# Aronszajn's intermediate Hamiltonians, which keep a few squares of a positive perturbation: 3 electrons in 4 orbitals of HS···H···BeH with H1 1.33 Å from S and 2.57 Å from Be

The reacting complex HS···H···BeH, with H1 1.33 Å from S and 2.57 Å from Be, in a straight line. We keep 3 electrons in 4 localized ROHF/cc-pVDZ orbitals of the doublet, and freeze the other 20. Filled in the mean field: 1 = σ(H1–S). Half filled: 2 = sp(Be). Empty: 3 = p(Be), 4 = σ*(H1–S). The exchange integrals (pq|pq) listed below are rounded up, to keep the repulsion positive.

H = Σ h_pq E_pq + ½ Σ (pq|rs) (E_pq E_rs − δ_qr E_ps), where E_pq = a†_p↑ a_q↑ + a†_p↓ a_q↓. It is defined by these rounded integrals, in units of 5 millihartree, with h_pq = h_qp and (pq|rs) = (qp|rs) = (rs|pq). Any others are zero.
h11 = −313, h22 = −156, h33 = −108, h44 = −155, h12 = 3, h14 = −20, h24 = −14
(11|11) = 127, (11|22) = 47, (11|33) = 34, (11|44) = 109, (22|22) = 81, (22|33) = 66, (22|44) = 48, (33|33) = 73, (33|44) = 35, (44|44) = 106
(12|12) = 3, (13|13) = 1, (14|14) = 26, (23|23) = 9, (24|24) = 4, (34|34) = 1
(11|12) = −7, (11|14) = 11, (11|24) = 9, (22|12) = 5, (22|14) = 8, (22|24) = −7, (33|12) = 3, (33|14) = 5, (33|24) = −7, (44|12) = −4, (44|14) = 14, (44|24) = 8
(12|14) = 3, (12|24) = −1, (13|23) = 1, (14|24) = −1, (23|34) = −2

Proved bounds are rounded outwards, and the gaps between them come from the printed numbers. Means, estimates and other approximate numbers below are rounded one at a time, so a list of them can miss its exact total in the last digit, and one that shows as zero may just be small.

Let E be the lowest energy of 3 electrons in a doublet. The plan is to write H = B + V, where B's spectrum is known and V is positive, and then to keep just enough of V. We use the whole space to decide what to keep. But the proof needs V's action on only a few states, so it also works when there are infinitely many, provided that B has only finitely many levels, and no continuum, below E. Write n1 = E_11, T12 = E_12 + E_21 and so on.

## A trial state

H is small enough to diagonalize numerically, so we use the ground state and its energy to choose a short trial state, allowing up to nine configurations and 30 determinants in all. For an upper bound, mix these configurations, where |2↑00⟩ means a†_1↑ a†_1↓ a†_2↑ acting on the vacuum, and so on:
φ1 = |2↑00⟩
φ2 = |0↑02⟩
φ3 = |020↑⟩
The determinant |2↑00⟩ has the energy −2·313 − 156 + 127 + 2·47 − 3 = −564. By the Slater–Condon rules, the lower triangle of ⟨φi|H + 564|φj⟩ is
φ1: 0
φ2: 26, 296
φ3: −3, 13, 270
Take ψ = 100 φ1 − 9 φ2 + 2 φ3. Then ⟨ψ|H + 564|ψ⟩ = −23412 and ⟨ψ|ψ⟩ = 10085, so E ≤ −564 − 23412/10085 ≤ −566.32.

## Choosing the solvable part

Taking V to be the whole repulsion would leave a lowest energy of about −800, which is far too low. So put only the repulsion of the density's fluctuation into V. That is ½ Σ (pq|rs) δE_pq δE_rs, with each δE measured from its mean in φ1, and an exact Cholesky factorization shows that it is a sum of squares. What it leaves of H is
−388.5 − 90.5 n1 − 29.5 n2 − 16 n3 + 42.5 n4 − 5 T12 − 2 T14 − 4 T24
Squaring a_p ± a_q and its adjoint bounds each ±T_pq by n_p + n_q, by 4 − n_p − n_q, and so by 2. Use the first if φ1 has fewer than two electrons in p and q, the second if it has more, and otherwise 2. Putting those squares into V too leaves
B = −412.5 − 85.5 n1 − 28.5 n2 − 16 n3 + 38.5 n4

From here on, measure energies from −564, so that the upper bound from ψ is −2.32. With the occupations written in a row, the lowest of B's 20 doublet levels are
−48 for 2100, −35.5 for 2010, 9 for 1200, 19 for 2001, 21.5 for 1110 (two states)
Each square that we keep will have rank one, so adding it to B can lift only one level past a given energy. So a tight bound needs a square for each level of B below E. If no level lies between E and the energy of ψ, that is two squares.

## Keeping one square

Since V = H − B is positive, the Cauchy–Schwarz inequality gives V ≥ V|ψ⟩⟨ψ|V/⟨ψ|V|ψ⟩. More generally, for several states u,
V ≥ Σ V|u_j⟩ (S⁻¹)_jk ⟨u_k|V, with S_jk = ⟨u_j|V|u_k⟩,
because the difference is (1 − R)† V (1 − R), for R = Σ |u_j⟩ (S⁻¹)_jk ⟨u_k|V. Call B plus the right-hand side H′. It acts on each u just as H does, so it is best to start with a good trial state.
For the normalized ψ, V has a mean of about 43.6, and Vψ has a length of about 48.8, with 87% of its weight on 2100 and 13% on 0102, leaving out any smaller parts.

The lowest levels of H′ are now about −35.50, −2.61 and 9.14. In its lowest state, the part of V that has been left out has a mean of about 59.50.

## The second square

Let w be the lowest state of H′, normalized, and V′ the part of V that is left out. Adding a state χ to the u raises the energy of w by ⟨χ|V′|w⟩²/⟨χ|V′|χ⟩, but the lowest level can't rise past the present second one. For each new square, we evaluate that formula for every configuration of up to six determinants that the u don't already span. The leading candidates are those in the top three, either by that formula or by their weight in w. Here are the leading candidates out of 20 configurations, with computed values.

|2↑00⟩: weight 0.000 in w, raises its energy by 0.00, new lowest level −35.50
|20↑0⟩: weight 1.000 in w, raises its energy by 59.50, new lowest level −2.61
|200↑⟩: weight 0.000 in w, raises its energy by 0.00, new lowest level −35.50
2|↑0↑↓⟩ − |↑0↓↑⟩ − |↓0↑↑⟩: weight 0.000 in w, raises its energy by 0.27, new lowest level −35.35
|00↑2⟩: weight 0.000 in w, raises its energy by 6.23, new lowest level −31.24

Take χ1 = |20↑0⟩. For the normalized χ1, V has a mean of about 59.5, and Vχ1 has a length of about 65.4, with 83% of its weight on 2010 and 16% on 0012, leaving out any smaller parts.

The lowest levels of H′ are now about −2.61, 9.14 and 18.41. In its lowest state, the part of V that has been left out has a mean of about 1.57.

## The third square

|2↑00⟩: weight 0.978 in w, raises its energy by 0.01, new lowest level −2.60
|200↑⟩: weight 0.004 in w, raises its energy by 0.30, new lowest level −2.55
|↑200⟩: weight 0.010 in w, raises its energy by 1.08, new lowest level −2.50
|↑020⟩: weight 0.001 in w, raises its energy by 0.15, new lowest level −2.58
|0↑02⟩: weight 0.007 in w, raises its energy by 0.00, new lowest level −2.61

Take χ2 = |↑200⟩. For the normalized χ2, V has a mean of about 102.0, and Vχ2 has a length of about 104.4, with 96% of its weight on 1200 and 3.5% on 1101, leaving out any smaller parts.

The lowest levels of H′ are now about −2.50, 18.41 and 19.12. In its lowest state, the part of V that has been left out has a mean of about 0.48.
The lowest level is now within about 12% of the upper bound, which is our rule for stopping.

## Proving the bound

Completing squares in two different orders shows that the number of levels of H′ below L is the number of levels of B below L, less the number of negative eigenvalues of the Weinstein–Aronszajn matrix
W_jk = S_jk + ⟨u_j|V (B − L)⁻¹ V|u_k⟩.
Take L = −2.51, which has two levels of B below it. With the states as written, and not normalized, the lower triangle of W is about
ψ: 1040
χ1: 0, −43.8
χ2: −1075, 0, 1013
Gaussian elimination in exact arithmetic, on the unrounded matrix, gives pivots of about 1040, −44 and −97, of which two are negative. So H′ has no level below L, and E ≥ −564 − 2.51 = −566.51.

## Result

So −566.51 ≤ E ≤ −566.32 is proved for this Hamiltonian. The window is 0.19 wide (about 0.95 millihartree), against the 2.32 by which the upper bound lies below the mean-field determinant. Diagonalizing in floating point gives E ≈ −566.39, which isn't part of the proof.

# The same method for 3 electrons in 4 orbitals of HS···H···BeH with H1 1.56 Å from S and 1.51 Å from Be

The reacting complex HS···H···BeH, with H1 1.56 Å from S and 1.51 Å from Be, in a straight line. It lies in the xy plane. We keep 3 electrons in 4 localized ROHF/cc-pVDZ orbitals of the doublet, and freeze the other 20. Filled in the mean field: 1 = σ(S–H1–Be). Half filled: 2 = p(S) − sp(Be). Empty: 3 = pz(Be), 4 = σ*(S–H1–Be). The exchange integrals (pq|pq) listed below are rounded up, to keep the repulsion positive.

H = Σ h_pq E_pq + ½ Σ (pq|rs) (E_pq E_rs − δ_qr E_ps), where E_pq = a†_p↑ a_q↑ + a†_p↓ a_q↓. It is defined by these rounded integrals, in units of 5 millihartree, with h_pq = h_qp and (pq|rs) = (qp|rs) = (rs|pq). Any others are zero.
h11 = −297, h22 = −194, h33 = −133, h44 = −134, h12 = 1, h14 = 35, h24 = −10
(11|11) = 105, (11|22) = 77, (11|33) = 53, (11|44) = 99, (22|22) = 71, (22|33) = 52, (22|44) = 72, (33|33) = 73, (33|44) = 58, (44|44) = 103
(12|12) = 19, (13|13) = 3, (14|14) = 23, (23|23) = 5, (24|24) = 12, (34|34) = 5
(11|12) = −2, (11|14) = −25, (11|24) = 7, (22|12) = 1, (22|14) = −5, (22|24) = 4, (33|12) = −13, (33|24) = −12, (44|12) = −9, (44|14) = −28, (44|24) = 3
(12|14) = 5, (12|24) = 11, (13|23) = −3, (13|34) = 3, (14|24) = −4, (23|34) = −4

Let E be the lowest energy of 3 electrons in a doublet.

## A trial state

H is small enough to diagonalize numerically, so we use the ground state and its energy to choose a short trial state, allowing up to nine configurations and 30 determinants in all. For an upper bound, mix these configurations, where |2↑00⟩ means a†_1↑ a†_1↓ a†_2↑ acting on the vacuum, and so on:
φ1 = |2↑00⟩
φ2 = |0↑02⟩
φ3 = |↑↑0↓⟩ − 2|↑↓0↑⟩ + |↓↑0↑⟩
φ4 = |020↑⟩
φ5 = |↑002⟩
φ6 = |↑020⟩
The determinant |2↑00⟩ has the energy −2·297 − 194 + 105 + 2·77 − 19 = −548. By the Slater–Condon rules, the lower triangle of ⟨φi|H + 548|φj⟩ is
φ1: 0
φ2: 23, 321
φ3: −33, 33, 981
φ4: −5, 3, 9, 229
φ5: 4, −13, 0, −11, 261
φ6: 3, 0, −12, 0, 5, 161
Take ψ = 200 φ1 − 15 φ2 + 7 φ3 + 4 φ4 − 4 φ5 − 3 φ6. Then ⟨ψ|H + 548|ψ⟩ = −126187 and ⟨ψ|ψ⟩ = 40560, so E ≤ −548 − 126187/40560 ≤ −551.11.

## Choosing the solvable part

Taking V to be the whole repulsion would leave a lowest energy of about −804, which is far too low. So put only the repulsion of the density's fluctuation into V. That is ½ Σ (pq|rs) δE_pq δE_rs, with each δE measured from its mean in φ1, and an exact Cholesky factorization shows that it is a sum of squares. What it leaves of H is
−399.5 − 85 n1 − 22.5 n2 − 18 n3 + 64.5 n4 + 2 T12 − 0.5 T14 + 4 T24
Squaring a_p ± a_q and its adjoint bounds each ±T_pq by n_p + n_q, by 4 − n_p − n_q, and so by 2. Use the first if φ1 has fewer than two electrons in p and q, the second if it has more, and otherwise 2. Putting those squares into V too leaves
B = −408.5 − 83 n1 − 24.5 n2 − 18 n3 + 60.5 n4

From here on, measure energies from −548, so that the upper bound from ψ is −3.11. With the occupations written in a row, the lowest of B's 20 doublet levels are
−51 for 2100, −44.5 for 2010, 7.5 for 1200, 14 for 1110 (two states), 20.5 for 1020
Each square that we keep will have rank one, so adding it to B can lift only one level past a given energy. So a tight bound needs a square for each level of B below E. If no level lies between E and the energy of ψ, that is two squares.

## Keeping one square

For the normalized ψ, V has a mean of about 45.1, and Vψ has a length of about 51.8, with 84% of its weight on 2100, 12% on 0102 and 2.5% on 1101, leaving out any smaller parts.

The lowest levels of H′ are now about −44.50, −3.28 and 7.56. In its lowest state, the part of V that has been left out has a mean of about 73.50.

## The second square

Here are the leading candidates out of 20 configurations, with computed values.

|2↑00⟩: weight 0.000 in w, raises its energy by 0.00, new lowest level −44.50
|20↑0⟩: weight 1.000 in w, raises its energy by 73.50, new lowest level −3.28
|200↑⟩: weight 0.000 in w, raises its energy by 0.00, new lowest level −44.50
|↑↓↑0⟩ − |↓↑↑0⟩: weight 0.000 in w, raises its energy by 2.92, new lowest level −43.51
|00↑2⟩: weight 0.000 in w, raises its energy by 4.46, new lowest level −41.45

Take χ1 = |20↑0⟩. For the normalized χ1, V has a mean of about 73.5, and Vχ1 has a length of about 82.6, with 79% of its weight on 2010, 7.7% on 0012, 5.3% on 0210 and 4.8% on 1110, leaving out any smaller parts.

The lowest levels of H′ are now about −3.28, 3.23 and 7.56. In its lowest state, the part of V that has been left out has a mean of about 0.56.
The lowest level is now within about 12% of the upper bound, which is our rule for stopping.

## Proving the bound

Take L = −3.29, which has two levels of B below it. With the states as written, and not normalized, the lower triangle of W is about
ψ: −317
χ1: 0, −30.0
Gaussian elimination in exact arithmetic, on the unrounded matrix, gives pivots of about −317 and −30, of which two are negative. So H′ has no level below L, and E ≥ −548 − 3.29 = −551.29.

## Result

So −551.29 ≤ E ≤ −551.11 is proved for this Hamiltonian. The window is 0.18 wide (about 0.90 millihartree), against the 3.11 by which the upper bound lies below the mean-field determinant. Diagonalizing in floating point gives E ≈ −551.16, which isn't part of the proof.

# The same method for 3 electrons in 4 orbitals of HS···H···BeH with H1 2.03 Å from S and 1.32 Å from Be

The reacting complex HS···H···BeH, with H1 2.03 Å from S and 1.32 Å from Be, in a straight line. It lies in the xy plane. We keep 3 electrons in 4 localized ROHF/cc-pVDZ orbitals of the doublet, and freeze the other 20. Filled in the mean field: 1 = σ(H1–Be). Half filled: 2 = p(S). Empty: 3 = pz(Be), 4 = σ*(H1–Be). The exchange integrals (pq|pq) listed below are rounded up, to keep the repulsion positive.

H = Σ h_pq E_pq + ½ Σ (pq|rs) (E_pq E_rs − δ_qr E_ps), where E_pq = a†_p↑ a_q↑ + a†_p↓ a_q↓. It is defined by these rounded integrals, in units of 5 millihartree, with h_pq = h_qp and (pq|rs) = (qp|rs) = (rs|pq). Any others are zero.
h11 = −267, h22 = −183, h33 = −133, h44 = −111, h12 = 2, h14 = −32, h24 = −1
(11|11) = 109, (11|22) = 57, (11|33) = 63, (11|44) = 103, (22|22) = 88, (22|33) = 35, (22|44) = 51, (33|33) = 73, (33|44) = 65, (44|44) = 105
(12|12) = 9, (13|13) = 5, (14|14) = 24, (23|23) = 1, (24|24) = 3, (34|34) = 6
(11|12) = −13, (11|14) = 23, (22|12) = 11, (22|14) = 7, (22|24) = −7, (33|12) = −10, (33|14) = −5, (33|24) = 6, (44|12) = −13, (44|14) = 24
(12|14) = −1, (12|24) = −3, (13|23) = −2, (13|34) = −5, (14|24) = −5, (23|34) = 2

Let E be the lowest energy of 3 electrons in a doublet.

## A trial state

H is small enough to diagonalize numerically, so we use the ground state and its energy to choose a short trial state, allowing up to nine configurations and 30 determinants in all. For an upper bound, mix these configurations, where |2↑00⟩ means a†_1↑ a†_1↓ a†_2↑ acting on the vacuum, and so on:
φ1 = |2↑00⟩
φ2 = |0↑02⟩
φ3 = |↑002⟩
φ4 = |↑↑0↓⟩ − 2|↑↓0↑⟩ + |↓↑0↑⟩
φ5 = |0↑20⟩
The determinant |2↑00⟩ has the energy −2·267 − 183 + 109 + 2·57 − 9 = −503. By the Slater–Condon rules, the lower triangle of ⟨φi|H + 503|φj⟩ is
φ1: 0
φ2: 24, 302
φ3: 5, −19, 301
φ4: 9, −9, −3, 810
φ5: 5, 6, 0, 0, 196
Take ψ = 100 φ1 − 8 φ2 − 2 φ3 − φ4 − 2 φ5. Then ⟨ψ|H + 503|ψ⟩ = −22646 and ⟨ψ|ψ⟩ = 10078, so E ≤ −503 − 22646/10078 ≤ −505.24.

## Choosing the solvable part

Taking V to be the whole repulsion would leave a lowest energy of about −730, which is far too low. So put only the repulsion of the density's fluctuation into V. That is ½ Σ (pq|rs) δE_pq δE_rs, with each δE measured from its mean in φ1, and an exact Cholesky factorization shows that it is a sum of squares. What it leaves of H is
−376 − 65.5 n1 − 31.5 n2 − 14.5 n3 + 77 n4 − 8.5 T12 + 1.5 T14 − 5 T24
Squaring a_p ± a_q and its adjoint bounds each ±T_pq by n_p + n_q, by 4 − n_p − n_q, and so by 2. Use the first if φ1 has fewer than two electrons in p and q, the second if it has more, and otherwise 2. Putting those squares into V too leaves
B = −413 − 57 n1 − 28 n2 − 14.5 n3 + 72 n4

From here on, measure energies from −503, so that the upper bound from ψ is −2.24. With the occupations written in a row, the lowest of B's 20 doublet levels are
−52 for 2100, −38.5 for 2010, −23 for 1200, −9.5 for 1110 (two states), 4 for 1020, 19.5 for 0210, 33 for 0120
Each square that we keep will have rank one, so adding it to B can lift only one level past a given energy. So a tight bound needs a square for each level of B below E. If no level lies between E and the energy of ψ, that is five squares.

## Keeping one square

For the normalized ψ, V has a mean of about 47.9, and Vψ has a length of about 52.6, with 89% of its weight on 2100 and 10% on 0102, leaving out any smaller parts.

The lowest levels of H′ are now about −38.50, −23.00 and −9.50. In its lowest state, the part of V that has been left out has a mean of about 104.50.

## The second square

Here are the leading candidates out of 20 configurations, with computed values.

|2↑00⟩: weight 0.000 in w, raises its energy by 0.00, new lowest level −38.50
|20↑0⟩: weight 1.000 in w, raises its energy by 104.50, new lowest level −23.00
|200↑⟩: weight 0.000 in w, raises its energy by 0.00, new lowest level −38.50
|↑↓↑0⟩ − |↓↑↑0⟩: weight 0.000 in w, raises its energy by 8.84, new lowest level −36.51
|00↑2⟩: weight 0.000 in w, raises its energy by 3.66, new lowest level −36.27

Take χ1 = |20↑0⟩. For the normalized χ1, V has a mean of about 104.5, and Vχ1 has a length of about 112.6, with 86% of its weight on 2010, 6.4% on 1110, 4.5% on 0012 and 2.4% on 1011, leaving out any smaller parts.

The lowest levels of H′ are now about −23.00, −12.17 and −9.50. In its lowest state, the part of V that has been left out has a mean of about 85.99.

## The third square

|2↑00⟩: weight 0.000 in w, raises its energy by 0.14, new lowest level −22.92
|↑200⟩: weight 1.000 in w, raises its energy by 85.99, new lowest level −12.17
2|↑↑0↓⟩ − |↑↓0↑⟩ − |↓↑0↑⟩: weight 0.000 in w, raises its energy by 1.19, new lowest level −22.37
|↑020⟩: weight 0.000 in w, raises its energy by 0.01, new lowest level −23.00
|020↑⟩: weight 0.000 in w, raises its energy by 2.10, new lowest level −21.87

Take χ2 = |↑200⟩. For the normalized χ2, V has a mean of about 86.0, and Vχ2 has a length of about 88.2, with 95% of its weight on 1200 and 2.9% on 0201, leaving out any smaller parts.

The lowest levels of H′ are now about −12.17, −9.50 and −2.92. In its lowest state, the part of V that has been left out has a mean of about 71.69.

## The fourth square

|↑↓↑0⟩ − |↓↑↑0⟩: weight 0.871 in w, raises its energy by 71.05, new lowest level −9.56
2|↑↑↓0⟩ − |↑↓↑0⟩ − |↓↑↑0⟩: weight 0.007 in w, raises its energy by 0.08, new lowest level −12.16
|02↑0⟩: weight 0.001 in w, raises its energy by 0.13, new lowest level −12.14
|0↑↓↑⟩ − |0↓↑↑⟩: weight 0.000 in w, raises its energy by 1.58, new lowest level −11.77
2|0↑↑↓⟩ − |0↑↓↑⟩ − |0↓↑↑⟩: weight 0.000 in w, raises its energy by 5.95, new lowest level −10.90

Take χ3 = |↑↓↑0⟩ − |↓↑↑0⟩. For the normalized χ3, V has a mean of about 90.5, and Vχ3 has a length of about 100.2, with 82% of its weight on 1110, 9.4% on 0111 and 8.0% on 2010, leaving out any smaller parts.

The lowest levels of H′ are now about −9.56, −2.92 and 4.73. In its lowest state, the part of V that has been left out has a mean of about 77.75.

## The fifth square

2|↑↑↓0⟩ − |↑↓↑0⟩ − |↓↑↑0⟩: weight 0.994 in w, raises its energy by 77.75, new lowest level −2.92
2|↑0↑↓⟩ − |↑0↓↑⟩ − |↓0↑↑⟩: weight 0.000 in w, raises its energy by 0.17, new lowest level −9.49
|02↑0⟩: weight 0.000 in w, raises its energy by 0.03, new lowest level −9.55
|0↑↓↑⟩ − |0↓↑↑⟩: weight 0.000 in w, raises its energy by 5.57, new lowest level −6.58
2|0↑↑↓⟩ − |0↑↓↑⟩ − |0↓↑↑⟩: weight 0.000 in w, raises its energy by 2.88, new lowest level −8.00

Take χ4 = 2|↑↑↓0⟩ − |↑↓↑0⟩ − |↓↑↑0⟩. For the normalized χ4, V has a mean of about 78.5, and Vχ4 has a length of about 84.4, with 87% of its weight on 1110 and 12% on 0111, leaving out any smaller parts.

The lowest levels of H′ are now about −2.92, 4.73 and 16.42. In its lowest state, the part of V that has been left out has a mean of about 13.47.

## The sixth square

|2↑00⟩: weight 0.907 in w, raises its energy by 0.00, new lowest level −2.92
|↑020⟩: weight 0.085 in w, raises its energy by 13.42, new lowest level −2.31
|↑002⟩: weight 0.000 in w, raises its energy by 0.04, new lowest level −2.90
|0↑02⟩: weight 0.006 in w, raises its energy by 0.00, new lowest level −2.92
|002↑⟩: weight 0.000 in w, raises its energy by 0.62, new lowest level −2.73

Take χ5 = |↑020⟩. For the normalized χ5, V has a mean of about 160.0, and Vχ5 has a length of about 165.2, with 94% of its weight on 1020 and 5.0% on 0021, leaving out any smaller parts.

The lowest levels of H′ are now about −2.31, 16.42 and 32.64. In its lowest state, the part of V that has been left out has a mean of about 0.10.
The lowest level is now within about 12% of the upper bound, which is our rule for stopping.

## Proving the bound

Take L = −2.32, which has five levels of B below it. With the states as written, and not normalized, the lower triangle of W is about
ψ: 6760
χ1: 0, −300
χ2: 136, 0, −268
χ3: 0, 580, 0, −2129
χ4: 0, −44.0, 0, −259, −4641
χ5: 5398, 0, 21.3, 0, 0, 4229
Gaussian elimination in exact arithmetic, on the unrounded matrix, gives pivots of about 6760, −300, −270, −1008, −4517 and −54, of which five are negative. So H′ has no level below L, and E ≥ −503 − 2.32 = −505.32.

## Result

So −505.32 ≤ E ≤ −505.24 is proved for this Hamiltonian. The window is 0.08 wide (about 0.40 millihartree), against the 2.24 by which the upper bound lies below the mean-field determinant. Diagonalizing in floating point gives E ≈ −505.29, which isn't part of the proof.

# The same method for 6 electrons in 5 orbitals of lithium acetylide with its C2–C3–H angle at 180°

Lithium acetylide (C₂HLi, SMILES [Li]C#C, with its heavy atoms numbered from the left), with its C2–C3–H angle set to 180°. It lies in the xy plane. Bond lengths in Å: C2–C3 1.21. We keep 6 electrons in 5 localized RHF/cc-pVDZ orbitals, and freeze the other 10. Filled in the mean field: 1 = σ(C2–C3), 2 = π(C2–C3), 3 = πz(C2–C3). Empty: 4 = πz*(C2–C3), 5 = σ*(C2–C3). The exchange integrals (pq|pq) listed below are rounded up, to keep the repulsion positive.

H = Σ h_pq E_pq + ½ Σ (pq|rs) (E_pq E_rs − δ_qr E_ps), where E_pq = a†_p↑ a_q↑ + a†_p↓ a_q↓. It is defined by these rounded integrals, in units of 5 millihartree, with h_pq = h_qp and (pq|rs) = (qp|rs) = (rs|pq). Any others are zero.
h11 = −729, h22 = −514, h33 = −514, h44 = −464, h55 = −402, h15 = 3, h34 = 1
(11|11) = 153, (11|22) = 105, (11|33) = 105, (11|44) = 107, (11|55) = 143, (22|22) = 91, (22|33) = 84, (22|44) = 88, (22|55) = 104, (33|33) = 91, (33|44) = 94, (33|55) = 104, (44|44) = 104, (44|55) = 111, (55|55) = 144
(12|12) = 16, (13|13) = 16, (14|14) = 7, (15|15) = 27, (23|23) = 4, (24|24) = 3, (25|25) = 7, (34|34) = 26, (35|35) = 7, (45|45) = 10
(22|15) = −1, (22|34) = −1, (33|15) = −1, (33|34) = −1, (44|15) = 2, (44|34) = 3, (55|15) = 1, (55|34) = 2
(13|45) = 11, (14|35) = 6, (14|45) = 1, (15|34) = 20

Let E be the lowest energy of 6 electrons in a singlet.

## A trial state

H is small enough to diagonalize numerically, so we use the ground state and its energy to choose a short trial state, allowing up to nine configurations and 30 determinants in all. For an upper bound, mix these configurations, where |22↑↓0⟩ means a†_1↑ a†_1↓ a†_2↑ a†_2↓ a†_3↑ a†_4↓ acting on the vacuum, and so on:
φ1 = |22200⟩
φ2 = |22020⟩
φ3 = |↑2↑↓↓⟩ − 2|↑2↓↑↓⟩ + |↑2↓↓↑⟩ + |↓2↑↑↓⟩ − 2|↓2↑↓↑⟩ + |↓2↓↑↑⟩
φ4 = |02202⟩
φ5 = |22↑↓0⟩ − |22↓↑0⟩
φ6 = |20202⟩
φ7 = |02220⟩
φ8 = |22002⟩
φ9 = |02022⟩
The determinant |22200⟩ has the energy −2·729 − 2·514 − 2·514 + 153 + 91 + 91 + 4·105 + 4·105 + 4·84 − 2·16 − 2·16 − 2·4 = −2075. By the Slater–Condon rules, the lower triangle of ⟨φi|H + 2075|φj⟩ is
φ1: 0
φ2: 26, 157
φ3: 120, 54, 5406
φ4: 27, 0, 54, 673
φ5: −4, 4, 12, 0, 202
φ6: 7, 0, 0, 16, 0, 481
φ7: 7, 16, −66, 10, 0, 0, 375
φ8: 7, 10, −66, 16, 0, 4, 0, 481
φ9: 0, 27, 120, 26, 0, 0, 7, 7, 826
Take ψ = 200 φ1 − 30 φ2 − 4 φ3 − 8 φ4 + 4 φ5 − 3 φ6 − 3 φ7 − 3 φ8 + 2 φ9. Then ⟨ψ|H + 2075|ψ⟩ = −320051 and ⟨ψ|ψ⟩ = 41219, so E ≤ −2075 − 320051/41219 ≤ −2082.76.

## Choosing the solvable part

Taking V to be the whole repulsion would leave a lowest energy of about −3514, which is far too low. So put only the repulsion of the density's fluctuation into V. That is ½ Σ (pq|rs) δE_pq δE_rs, with each δE measured from its mean in φ1, and an exact Cholesky factorization shows that it is a sum of squares. What it leaves of H is
−1846 − 112.5 n1 − 14.5 n2 − 26 n3 + 39 n4 + 202.5 n5 − 2 T15 − 4 T34
Squaring a_p ± a_q and its adjoint bounds each ±T_pq by n_p + n_q, by 4 − n_p − n_q, and so by 2. Use the first if φ1 has fewer than two electrons in p and q, the second if it has more, and otherwise 2. Putting those squares into V too leaves
B = −1858 − 112.5 n1 − 14.5 n2 − 26 n3 + 39 n4 + 202.5 n5

From here on, measure energies from −2075, so that the upper bound from ψ is −7.76. With the occupations written in a row, the lowest of B's 50 singlet levels are
−89 for 22200, −35.5 for 21210, −24 for 22110, 18 for 20220, 29.5 for 21120, 41 for 22020
Each square that we keep will have rank one, so adding it to B can lift only one level past a given energy. So a tight bound needs a square for each level of B below E. If no level lies between E and the energy of ψ, that is three squares.

## Keeping one square

For the normalized ψ, V has a mean of about 75.3, and Vψ has a length of about 86.0, with 87% of its weight on 22200, 6.1% on 12111 and 5.4% on 02202, leaving out any smaller parts.

The lowest levels of H′ are now about −35.50, −24.00 and −7.93. In its lowest state, the part of V that has been left out has a mean of about 96.50.

## The second square

Here are the leading candidates out of 50 configurations, with computed values.

|22200⟩: weight 0.000 in w, raises its energy by 0.00, new lowest level −35.50
|22↑↓0⟩ − |22↓↑0⟩: weight 0.000 in w, raises its energy by 0.00, new lowest level −35.50
|2↑2↓0⟩ − |2↓2↑0⟩: weight 1.000 in w, raises its energy by 96.50, new lowest level −24.00
2|↑↑↓2↓⟩ − |↑↓↑2↓⟩ − |↑↓↓2↑⟩ − |↓↑↑2↓⟩ − |↓↑↓2↑⟩ + 2|↓↓↑2↑⟩: weight 0.000 in w, raises its energy by 3.99, new lowest level −32.67
|0↑2↓2⟩ − |0↓2↑2⟩: weight 0.000 in w, raises its energy by 5.30, new lowest level −31.21

Take χ1 = |2↑2↓0⟩ − |2↓2↑0⟩. For the normalized χ1, V has a mean of about 96.5, and Vχ1 has a length of about 103.6, with 87% of its weight on 21210, 6.8% on 01212 and 5.9% on 11121, leaving out any smaller parts.

The lowest levels of H′ are now about −24.00, −7.93 and 18.19. In its lowest state, the part of V that has been left out has a mean of about 125.04.

## The third square

|22200⟩: weight 0.000 in w, raises its energy by 2.22, new lowest level −23.11
|22↑↓0⟩ − |22↓↑0⟩: weight 1.000 in w, raises its energy by 125.04, new lowest level −7.94
|22020⟩: weight 0.000 in w, raises its energy by 0.07, new lowest level −23.98
|↑220↓⟩ − |↓220↑⟩: weight 0.000 in w, raises its energy by 6.37, new lowest level −19.93
|↑202↓⟩ − |↓202↑⟩: weight 0.000 in w, raises its energy by 7.36, new lowest level −18.92

Take χ2 = |22↑↓0⟩ − |22↓↑0⟩. For the normalized χ2, V has a mean of about 125.0, and Vχ2 has a length of about 135.7, with 85% of its weight on 22110, 6.3% on 12021, 4.6% on 12201 and 4.0% on 02112, leaving out any smaller parts.

The lowest levels of H′ are now about −7.94, 18.19 and 29.41. In its lowest state, the part of V that has been left out has a mean of about 0.67.
The lowest level is now within about 12% of the upper bound, which is our rule for stopping.

## Proving the bound

Take L = −7.94, which has three levels of B below it. With the states as written, and not normalized, the lower triangle of W is about
ψ: −392
χ1: 0, −476
χ2: 739, 0, −1680
Gaussian elimination in exact arithmetic, on the unrounded matrix, gives pivots of about −392, −476 and −285, of which three are negative. So H′ has no level below L, and E ≥ −2075 − 7.94 = −2082.94.

## Result

So −2082.94 ≤ E ≤ −2082.76 is proved for this Hamiltonian. The window is 0.18 wide (about 0.90 millihartree), against the 7.76 by which the upper bound lies below the mean-field determinant. Diagonalizing in floating point gives E ≈ −2082.81, which isn't part of the proof.